Randomly cut springs in a harmonic triangular superlattice: the zero-point energy

Atoms of mass 1 (A) and 2 (B) on the infinite triangular superlattice (a triangular lattice with A on one of its three sublattices and B on the others) have one displacement x each. An A site (1/3 of all) has 6 AB bonds, and a B site has 3 AB bonds and 3 BB bonds. A bond costs ½K(x_i − x_j)², with K = 1 (AB) and 1 (BB). Independently, with probability 2/3, each BB bond is removed.
Bound the quantum ground-state energy per atom, e, with ħ = 1.

Bounds and ranges, including those in percent, are rounded outwards (lower ends down, upper ends up). Gaps and other percentages come from the printed bounds.

Let ξ = 1 or 0 be the factor on a BB bond's stiffness, so that ξ_k = ⟨ξᵏ⟩ = 1/3 for every k ≥ 1. With D the force-constant matrix in mass-weighted coordinates, e = ½ tr √D per atom. This is 0.95455 to 0.95459 if every ξ = 1, and 0.78642 to 0.78645 if every ξ = 0. It is jointly concave in the ξ's and, as a trace norm, jointly convex in their square roots. By Jensen's inequality, the uniform crystal with ξ = 1/3 gives e ≤ 0.8506, and that with ξ = 1/9 = ⟨√ξ⟩² gives e ≥ 0.8091. Raising one ξ lowers D^(−1/2), and with it the slope of e in any other, so e is also concave in the probability. Two pure domains thus give e ≥ 1/3 × 0.95455 + 2/3 × 0.78642 ≥ 0.8424.

At most μ₀ = 1 mode per atom can have ω > 0. The moments μ_k = tr Dᵏ per atom are sums over closed walks on the springs. Staying on one has the weight K(1/m_i + 1/m_j), and stepping to another at the same atom ±K/m. Using one BB bond j times brings a factor ξ_j:
μ₁ = 3 + ξ₁ = 10/3
μ₂ = 31/2 + 3ξ₁ + ξ₂ + ξ₁² = 305/18
μ₃ = 387/4 + (33/4)ξ₁ + (9/2)ξ₂ + (9/2)ξ₁² + ξ₃ + 3ξ₁ξ₂ + ½ξ₁³ = 2759/27
μ₄ = 5075/8 + (63/2)ξ₁ + (31/2)ξ₂ + (27/2)ξ₁² + 6ξ₃ + 18ξ₁ξ₂ + 3ξ₁³ + ξ₄ + 4ξ₁ξ₃ + (9/4)ξ₂² + (7/2)ξ₁²ξ₂ = 141871/216

Now 2e sums ω over the modes, and μ_k sums ω²ᵏ. By Hölder's inequality, e ≤ ½√(μ₀μ₁) ≤ 0.9129 and e ≥ ½√(μ₁³/μ₂) ≥ 0.7392. Polynomials that are nonnegative for ω ≥ 0 and have no odd power beyond ω, summed over the modes, do better:
(ω − 1)²(ω − 2.5)²(ω² + 7ω + 14.75) = ω⁶ − 17ω⁴ + 138.1875ω² − 214.375ω + 92.1875 ≥ 0, so 428.75e ≤ 92.1875μ₀ + 138.1875μ₁ − 17μ₂ + μ₃, or e ≤ 0.8559.
ω(ω − 1.5)²(ω − 2.5)²(316ω³ + 2528ω² + 7201ω + 7680) = 316ω⁸ − 5597ω⁶ + 36387.25ω⁴ − 129135.9375ω² + 108000ω ≥ 0, so 216000e ≥ 129135.9375μ₁ − 36387.25μ₂ + 5597μ₃ − 316μ₄, or e ≥ 0.8253.

Such polynomials with n double roots need the moments up to μ_2n, and the best roots are Gauss nodes. The moments are exact, from an expansion in the fluctuations of ξ with the listed number of terms.
n | μ_2n/μ_(2n−1) | terms | e ≥ | e ≤ | gap/upper bound | seconds from n − 1 to n
2 | 6.43 | 107 | 0.8276 | 0.8535 | 3.0% | 0.002
3 | 6.68 | 564 | 0.8377 | 0.8487 | 1.3% | 0.004
4 | 6.77 | 2895 | 0.8421 | 0.8473 | 0.61% | 0.01
5 | 6.83 | 14565 | 0.84373 | 0.84643 | 0.32% | 0.05
6 | 6.88 | 70602 | 0.84448 | 0.84622 | 0.21% | 0.3
8 | 6.99 | 1578690 | 0.84519 | 0.84597 | 0.092% | 9
In all, 0.84519 ≤ e ≤ 0.84597.

The random mixture lies 0.31% to 0.42% above two pure domains. At other probabilities, with n = 7:
probability | μ₁ | μ₂ | e ≥ | e ≤ | excess over domains
0.1 | 3.9 | 19.91 | 0.93838 | 0.93931 | 0.06% to 0.17%
0.25 | 3.75 | 19.0625 | 0.91456 | 0.91555 | 0.2% to 0.4%
0.5 | 3.5 | 17.75 | 0.87343 | 0.87448 | 0.3% to 0.5%
0.75 | 3.25 | 16.5625 | 0.83046 | 0.83154 | 0.2% to 0.4%
0.9 | 3.1 | 15.91 | 0.80378 | 0.80485 | 0.06% to 0.21%